Local energies for atoms coupled to cavities on an open ladder of four rungs

The bonds ⟨ij⟩ are 1–2, 1–3, 2–4, 3–4, 3–5, 4–6, 5–6, 5–7, 6–8, 7–8. N bosonic excitations hop by −Σ t(bᵢ†bⱼ + bⱼ†bᵢ). On sites 1, 2, 7 and 8 a two-level atom holds at most one, at energy δ, and elsewhere a cavity holds any number, at energy 0. Enclose the lowest eigenvalue E₀ for
  N = 2; t = 1; δ = −6

Bounds are rounded outwards (lower ones down, upper ones up). Percentages come from the rounded numbers as printed.

Use the symmetric wavefunction ψ of the N positions, labelled by the sites' occupations. A hop from a site with n bosons then carries a factor n. No off-diagonal element is positive, so by Perron–Frobenius some ground state is nonnegative and has every symmetry. Up to the site permutations (1 2)(3 4)(5 6)(7 8) and (1 7)(2 8)(3 5)(4 6), the amplitudes (with their weights) are ψ₁ on 11000000 (4), ψ₂ on 10100000 (8), ψ₃ on 10010000 (8), ψ₄ on 10001000 (8), ψ₅ on 10000100 (8), ψ₆ on 10000010 (4), ψ₇ on 10000001 (4), ψ₈ on 00200000 (4), ψ₉ on 00110000 (4), ψ₁₀ on 00101000 (4), ψ₁₁ on 00100100 (4). The weight w counts the configurations that share an amplitude, times N!/Π nᵢ!. H is symmetric for the squared norm Σ wψ², and ⟨H⟩ = Σ wψ(Hψ)/Σ wψ². On the amplitudes, H acts as
  (Hψ)₁ = −12ψ₁ − 2ψ₃
  (Hψ)₂ = −6ψ₂ − 2ψ₃ − ψ₄ − ψ₈
  (Hψ)₃ = −ψ₁ − 2ψ₂ − 6ψ₃ − ψ₅ − ψ₉
  (Hψ)₄ = −ψ₂ − 6ψ₄ − 2ψ₅ − ψ₆ − ψ₁₀
  (Hψ)₅ = −ψ₃ − 2ψ₄ − 6ψ₅ − ψ₇ − ψ₁₁
  (Hψ)₆ = −2ψ₄ − 12ψ₆ − 2ψ₇
  (Hψ)₇ = −2ψ₅ − 2ψ₆ − 12ψ₇
  (Hψ)₈ = −2ψ₂ − 2ψ₉ − 2ψ₁₀
  (Hψ)₉ = −2ψ₃ − 2ψ₈ − 2ψ₁₁
  (Hψ)₁₀ = −2ψ₄ − 2ψ₈ − 2ψ₁₁
  (Hψ)₁₁ = −2ψ₅ − 2ψ₉ − 2ψ₁₀
The row sums are −14, −10, −11, −11, −11, −16, −16, −6, −6, −6, −6, so E₀ ≥ −16 (Gershgorin).

For any positive ψ, the lowest level is a weighted average of the entry-by-entry ratios Hψ/ψ, as the overlap of ψ with that nonnegative ground state shows. So the least ratio is a lower bound (Barta), while ⟨H⟩ is an upper bound. ψ = (1, 1, 1, 1, 1, 4, 4, 1, 1, 1, 1) gives Hψ = (−14, −10, −11, −14, −14, −58, −58, −6, −6, −6, −6), with ratios −14, −10, −11, −14, −14, −14.5, −14.5, −6, −6, −6, −6. The least gives E₀ ≥ −29/2 = −14.5, and ⟨H⟩ = (−56 − 80 − 88 − 112 − 112 − 928 − 928 − 24 − 24 − 24 − 24)/(4 + 8 + 8 + 8 + 8 + 64 + 64 + 4 + 4 + 4 + 4) = −40/3 ≤ −13.3333.

ψ = (1, 1, 1, 3, 3, 17, 17, 1, 1, 1, 1) gives Hψ = (−14, −12, −13, −43, −43, −244, −244, −6, −6, −10, −10), with ratios of about −14, −12, −13, −14.33, −14.33, −14.35, −14.35, −6, −6, −10, −10. The least gives E₀ ≥ −244/17 ≥ −14.3530, and ⟨H⟩ = (−56 − 96 − 104 − 1032 − 1032 − 16592 − 16592 − 24 − 24 − 40 − 40)/(4 + 8 + 8 + 72 + 72 + 1156 + 1156 + 4 + 4 + 4 + 4) = −8908/623 ≤ −14.2985.

Hence −14.3530 ≤ E₀ ≤ −14.2985, a gap of 2.4% of the trial energy's depth below the best unsymmetrized configuration (at −12). Numerically (uncertified) E₀ ≈ −14.3343, so the upper bound has 66% of the slack.